Weighted cluster bounds for the extended Hubbard model on the stacked honeycomb lattice at n = 1/4

Spin-½ electrons move on an infinite three-dimensional lattice with sites A and B in each cell. Each cell's bonds, with the far end's cell offset in brackets, are of two types:
  α: A–B, B–A(1,0,0), B–A(0,1,0)
  β (between layers): A–A(0,0,1), B–B(0,0,1)
Each site has five bonds.

  H = Σ_bonds [−t T_ij + V n_i n_j] + Σ_sites U d_i,

with T_ij = Σ_σ (c†_iσ c_jσ + h.c.), n_i = n_i↑ + n_i↓ and d_i = n_i↑ n_i↓. Here t = 1, V = 1.5 and U = 6. There are n = 1/4 electrons per site, or 1/2 per cell, and e is the ground-state energy per site. How well do clusters of 2 to 8 sites bound e from below?

Bounds are rounded outwards (lower ones down, upper ones up), and levels are rounded down unless marked “about”; a tiny safety margin can shift even round values. Unless stated otherwise, gaps and percentages come from the printed numbers.

Single bonds. Sharing each site's terms equally among its bonds writes H − μ Σ n_i, with μ = −5, as a sum of two-site operators h.
  α, 3 per cell: h = −T_12 + 1.5 n_1 n_2 + 1.2(d_1 + d_2) + (n_1 + n_2). Its covalent and even ionic singlets form [[3.5, −2], [−2, 3.2]]. With N = 0 to 4 electrons the lowest levels are 0, 0, 3.35 − 0.05√1609 ≥ 1.3443, 6.2 and 12.4.
  β, 2 per cell: the same h as α.
A cell has ⟨Σ n_i⟩ = 0.5, so e ≥ [3 × (0) + 2 × (0) − 5 × 0.5]/2 = −1.2500.

Upper bounds come from trial states. Uncorrelated sites, filled at random so as to minimize just the on-site terms, have energy 15/64. A Hartree–Fock state with no appreciable local spins and about equal densities on all sites gives e ≤ −0.6358. Separate rods holding 7/10 of the bonds, in matrix-product states of bond dimension 50, give e ≤ −0.5416. A gap is the distance from a lower bound to −0.6358, relative to the energy 15/64 + 0.6358 ≈ 0.8702 gained over the uncorrelated sites.

Anderson's clusters. Averaging a ground state over the lattice's symmetries keeps its energy and gives equivalent terms equal means. All sites are equivalent. So if a cluster operator h has the same total coefficient, for each type of term, as one cell of H − μ Σ n_i, then 2e − 0.5μ = ⟨h⟩, which is at least the lowest level λ of h over all sectors of particle number and Sᶻ. Each bound has its own best μ, and a cluster's means refer to a mixture of the lowest states of h with the right density. The table gives the lower bound on e when each total is shared equally, and when the shares are optimized. Sites are named by position, so B100 is site B of cell (1,0,0).
row | sites | shape | bonds | largest sector | equal weights | optimized | gap | seconds
(a) | A000 B000 A001 | path | 1α 1β | 9 | −1.3521 | −1.2501 | 71% | <0.1
(b) | A000 B000 A001 B001 | 4-ring | 2α 2β | 36 | −1.2501 | −1.2501 | 71% | <0.1
(c) | A000 A001 B001 A002 | star | 1α 2β | 36 | −1.6584 | −1.2501 | 71% | <0.1
(d) | A000 B000 A001 B001 A002 | 4-ring, one dangling site | 2α 3β | 100 | −1.2576 | −1.1614 | 60% | 0.1
(e) | B000 A001 B001 B002 A011 | star | 2α 2β | 100 | −1.3951 | −1.1458 | 59% | 0.1
(f) | A000 B000 A001 B001 A002 B002 | two 4-rings | 3α 4β | 400 | −1.1360 | −1.1258 | 56% | 0.3
(g) | B000 A001 B001 B002 A011 A101 | star | 3α 2β | 400 | −1.3713 | −1.0934 | 53% | 0.3
(h) | A000 B000 A001 B001 A002 B002 A011 | two 4-rings, one dangling site | 4α 4β | 1225 | −1.1611 | −1.0950 | 53% | 1
(i) | A000 B000 A001 B001 B002 A011 A101 | 4-ring, three dangling sites | 4α 3β | 1225 | −1.2613 | −1.0820 | 51% | 1
(j) | A000 B000 A001 B001 A010 A011 A100 A101 | three 4-rings | 6α 4β | 4900 | −1.1496 | −1.0831 | 51% | 3
(k) | A000 B000 A001 B001 A002 B002 A011 A101 | two 4-rings, two dangling sites | 5α 4β | 4900 | −1.2101 | −1.0767 | 51% | 5
With equal weights (c), (d), (e), (g), (h), (i), (j) and (k) each lose to some smaller cluster. Optimized, (f) with 6 sites beats every equal-weight row. At equal size, optimized (e) beats (d), (g) beats (f), (i) beats (h) and (k) beats (j) despite having fewer bonds.

Number the sites as listed, from 1. Row (d) has bonds α 12 34, β 13 24 35. Its optimized weights, at μ = −3.1, round to
  h = −1.29 T_12 − 1.71 T_34 − 0.59 T_13 − 0.38 T_24 − 1.03 T_35 + 2.08 d_1 + 1.5 d_2 + 4.47 d_3 + 1.85 d_4 + 2.1 d_5 + 1.61 n_1 n_2 + 2.89 n_3 n_4 + 1.64 n_1 n_3 + 1.02 n_2 n_4 + 0.34 n_3 n_5 + 1.09 n_1 + 0.99 n_2 + 2.32 n_3 + 1.28 n_4 + 0.52 n_5.
With 0, 1, 2, … electrons the lowest levels are about 0.00, −0.772, −0.775, 0.12, 2.09, 5.08, 8.86, 15.74, 24.21, 37.27, 54.40. The proved minimum gives e ≥ [−0.7748 − 3.1 × 0.5]/2 = −1.1624. A separate certificate, not shown, has less rounded coefficients, and its own minimum over all particle numbers gives −1.1614.

Row (f) has bonds α 12 34 56, β 13 24 35 46. Its optimized weights, at μ = −3.36, round to
  h = −0.13(T_12 + T_56)/2 − 2.87 T_34 − 2(T_13 + T_24 + T_35 + T_46)/4 + 4.75(d_1 + d_2 + d_5 + d_6)/4 + 7.25(d_3 + d_4)/2 + 2.31(n_1 n_2 + n_5 n_6)/2 + 2.19 n_3 n_4 + 3(n_1 n_3 + n_2 n_4 + n_3 n_5 + n_4 n_6)/4 + 0.6(n_1 + n_2 + n_5 + n_6)/4 + 6.12(n_3 + n_4)/2.
The levels are about 0.00, −0.572, −0.571, 0.16, 1.54, 3.59, 6.19, 9.41, 13.23, 17.97, 24.32, 38.46, 55.44. The proved minimum gives e ≥ [−0.5716 − 3.36 × 0.5]/2 = −1.1258.

Row (g) has bonds α 23 35 36, β 13 34. Its optimized weights, at μ = −2.93, round to
  h = −3(T_23 + T_35 + T_36)/3 − 2(T_13 + T_34)/2 + 2.2(d_1 + d_4)/2 + 3.29(d_2 + d_5 + d_6)/3 + 6.51 d_3 + 4.5(n_2 n_3 + n_3 n_5 + n_3 n_6)/3 + 3(n_1 n_3 + n_3 n_4)/2 + 0.99(n_1 + n_4)/2 + 1.48(n_2 + n_5 + n_6)/3 + 3.39 n_3.
The levels are about 0.00, −0.722, −0.722, 0.21, 1.02, 1.77, 3.09, 4.79, 6.47, 8.14, 9.79, 28.58, 53.72. The proved minimum gives e ≥ [−0.7220 − 2.93 × 0.5]/2 = −1.0935. A separate certificate with less rounded coefficients gives −1.0934.

Row (k) has bonds α 12 34 47 48 56, β 13 24 35 46. In its certificate, at μ = −2.83, h is the sum over rows of the coefficient times the average of the operators.
operators | equal share | mean at equal shares (uncertified) | optimized coefficient, rounded
T_ij on α bonds, total −3:
  T_12, T_56 | 2/5 | 0.45 | −0.1
  T_34 | 1/5 | 0.78 | −2.54
  T_47, T_48 | 2/5 | 0.49 | −0.36
T_ij on β bonds, total −2:
  T_13, T_35 | 1/2 | 0.54 | −0.48
  T_24, T_46 | 1/2 | 0.66 | −1.52
d_i, total 12:
  d_1, d_5 | 1/4 | 0.003 | 0.31
  d_2, d_6 | 1/4 | 0.004 | 1.97
  d_3 | 1/8 | 0.02 | 3.3
  d_4 | 1/8 | 0.04 | 5.96
  d_7, d_8 | 1/4 | 0.0009 | 0.46
n_i n_j on α bonds, total 4.5:
  n_1 n_2, n_5 n_6 | 2/5 | 0.01 | 0.59
  n_3 n_4 | 1/5 | 0.09 | 0.59
  n_4 n_7, n_4 n_8 | 2/5 | 0.02 | 3.32
n_i n_j on β bonds, total 3:
  n_1 n_3, n_3 n_5 | 1/2 | 0.03 | 1.41
  n_2 n_4, n_4 n_6 | 1/2 | 0.06 | 1.59
n_i, total 5.66:
  n_1, n_5 | 1/4 | 0.23 | 0
  n_2, n_6 | 1/4 | 0.23 | 0.8
  n_3 | 1/8 | 0.33 | 2.26
  n_4 | 1/8 | 0.50 | 3.06
  n_7, n_8 | 1/4 | 0.12 | −0.46
The levels are about 0.00, −0.64, −0.738, −0.697, −0.67, −0.62, −0.59, −0.45, −0.27, 0.59, 1.58, 3.43, 5.42, 9.87, 17.07, 32.65, 53.32. The proved minimum gives e ≥ [−0.7385 − 2.83 × 0.5]/2 ≥ −1.0768. A separate certificate with less rounded coefficients gives −1.0767. Equal weights let ⟨n_4⟩ exceed ⟨n_7⟩ by 0.38, and the optimum brings both to about 0.25.

Reweighting (k) gains 0.1334, or 23% of its gap at equal weights. By the unrounded bounds of separate runs, reweighting only n_i gives 79% of that gain, only T_ij gives 36%, only n_i n_j gives 35% and only d_i gives 34%. Reweighting all but n_i gives 72%, all but T_ij gives 97%, all but n_i n_j gives 95% and all but d_i gives 90%.

The gap 0.4409 of (k) splits among the terms of H by the difference of their uncertified means:
term | coefficient per site | mean in the bound | in the best trial state | part of the gap
T_ij on α bonds | −1.5 | 0.490 | 0.338 | 0.228
T_ij on β bonds | −1 | 0.485 | 0.395 | 0.090
d_i | 6 | 0.006 | 0.015 | 0.054
n_i n_j on α bonds | 2.25 | 0.025 | 0.048 | 0.052
n_i n_j on β bonds | 1.5 | 0.032 | 0.043 | 0.017

Result: −1.0767 ≤ e ≤ −0.6358, a gap of 51%. The lower bound comes from the separate certificate for row (k).